A one-dimensional cluster A₂BC with contact forces

The real line holds two bosons A of mass 1, one particle B of mass 1 and one particle C of mass 5. H = Σpᵢ²/2mᵢ + Σgᵢⱼδ(xᵢ − xⱼ) over six pairs (ħ = 1), where g(AA) = −2, g(AB) = 0, g(AC) = −1 and g(BC) = −3. Is A₂BC stable, and where is the bottom E of its spectrum?

Decimal bounds, including those on the margin of stability, are rounded outwards (lower ones down, upper ones up). Percentages come from the printed bounds.

A pair of reduced mass μ has the cusp exp(−κ|x|), with κ = −μg: κ(AA) = 2 × 1/2 = 1, κ(AB) = 0 × 1/2 = 0, κ(AC) = 1 × 5/6 = 5/6 and κ(BC) = 3 × 5/6 = 5/2. So A₂ is bound at −½ × 1 × 2 = −1, AC is bound at −½ × 5/6 × 1 = −5/12 and BC is bound at −½ × 5/2 × 3 = −15/4.

Hall–Post: the internal kinetic energy is the sum of the pairs' relative ones with weights (mᵢ + mⱼ)/8, and each weight divides that pair's energy. That gives E ≥ −1/(1/4) − 2 × (5/12)/(3/4) − (15/4)/(3/4) = −91/9 ≥ −10.1112.

Barta: E is at least the least Hψ/ψ of any positive ψ. The product ψ of the six cusps cancels every δ, and decays in each gap at the rate a = Σκ of the pairs spanning it. With vᵢ = −∂ᵢ ln ψ/mᵢ, the six orderings up to reflection have
ordering | a | v | Hψ/ψ = −Σ½mv² | probability
AABC | 11/6, 5/3, 25/6 | −11/6, 1/6, −5/2, 5/6 | −121/72 − 1/72 − 25/8 − 125/72 = −59/9 | 33/160
AACB | 11/6, 5/3, 5/2 | −11/6, 1/6, −1/6, 5/2 | −121/72 − 1/72 − 5/72 − 25/8 = −44/9 | 11/32
ABAC | 11/6, 13/3, 25/6 | −11/6, −5/2, 1/6, 5/6 | −121/72 − 25/8 − 1/72 − 125/72 = −59/9 | 33/416
ABCA | 11/6, 13/3, 11/6 | −11/6, −5/2, 1/2, 11/6 | −121/72 − 25/8 − 5/8 − 121/72 = −64/9 | 75/416
ACAB | 11/6, 13/3, 5/2 | −11/6, −1/2, 11/6, 5/2 | −121/72 − 5/8 − 121/72 − 25/8 = −64/9 | 55/416
BAAC | 5/2, 13/3, 25/6 | −5/2, −11/6, 1/6, 5/6 | −25/8 − 121/72 − 1/72 − 125/72 = −59/9 | 121/2080
The least value, in ABCA and ACAB, proves E ≥ −64/9 ≥ −7.1112. The probabilities go as 1/Πa, and averaging gives E ≤ −197/32 ≤ −6.1562.

The v need not be a gradient. Squaring ∂ᵢ + mᵢvᵢ proves E ≥ −max Σ½mv² whenever the separation speeds of two neighbours, before and after their exchange, add up to at least −2g: 4 for AA, 0 for AB, 2 for AC and 6 for BC. The optimum rounds to this, with v reversed and negated in mirror images.
ordering | v | Σ½mv²
AABC | −1.99, 0.01, −2.24, 0.84 | 6.2529
AACB | −2.12, −0.12, −0.11, 2.81 | 6.2327
ABAC | −1.83, −2.35, −0.1, 0.85 | 6.24695
ABCA | −1.59, −2.49, 0.51, 1.56 | 6.23115
ACAB | −1.76, −0.44, 1.55, 2.45 | 6.2353
BAAC | −2.38, −1.86, 0.14, 0.82 | 6.2528
In AACB, for instance, AA has 2 × 2 = 4, AC has 0.01 + 1.99 = 2 with ACAB and CB has 2.92 + 3.08 = 6 with AABC. Hence E ≥ −6.2529.

For an upper bound, let the rate in a gap depend freely on the two groups that it separates: a = 1.8 for A–ABC, 2.6 for B–A₂C, 4.2 for C–A₂B, 1.9 for A₂–BC and 4.3 for AB–AC.
ordering | probability | v | Σ½mv² | contacts Σga
AABC | 0.1958 | −1.8, −0.1, −2.3, 0.84 | 6.034 | −3.6 − 12.6 = −16.2
AACB | 0.3163 | −1.8, −0.1, −0.14, 2.6 | 5.054 | −3.6 − 1.9 − 7.8 = −13.3
ABAC | 0.0865 | −1.8, −2.5, 0.1, 0.84 | 6.514 | −4.2
ABCA | 0.2018 | −1.8, −2.5, 0.5, 1.8 | 6.990 | −12.9 − 1.8 = −14.7
ACAB | 0.1397 | −1.8, −0.5, 1.7, 2.6 | 7.070 | −1.8 − 4.3 = −6.1
BAAC | 0.0599 | −2.6, −1.7, 0.1, 0.84 | 6.594 | −8.6 − 4.2 = −12.8
The unrounded entries give E ≤ −6.1902, and sums of 3, 8 and 24 such functions, with identical particles told apart and then symmetrized, give −6.1998, −6.2113 and −6.2156 (1.1 s).

Against E ≤ −6.2156, relative gaps are 63% for Hall–Post, 14% for Barta and 0.38% for the unrounded v, whose bound is −6.2390 (20 ms). Uncertified, the optimum's multipliers (and the trial state) give probability 0.274 (0.293) to AACB, 0.236 (0.220) to ABCA and 0.183 (0.187) to AABC, the trial state's three likeliest orderings, while ⟨δ⟩ is 1.23 (1.21) for AA, 0.90 (0.91) for AB, 1.26 (1.25) for AC and 2.51 (2.50) for BC.

The same bound on the fragments gives thresholds of −19/4 for A₂ + BC, at least −4.1774 for A + ABC, at least −2.4624 for B + A₂C, at least −1.0001 for C + A₂B and −5/12 for AB + AC. So A₂BC is stable, by at least 1.4656 and at most 1.4890, against A₂ + BC.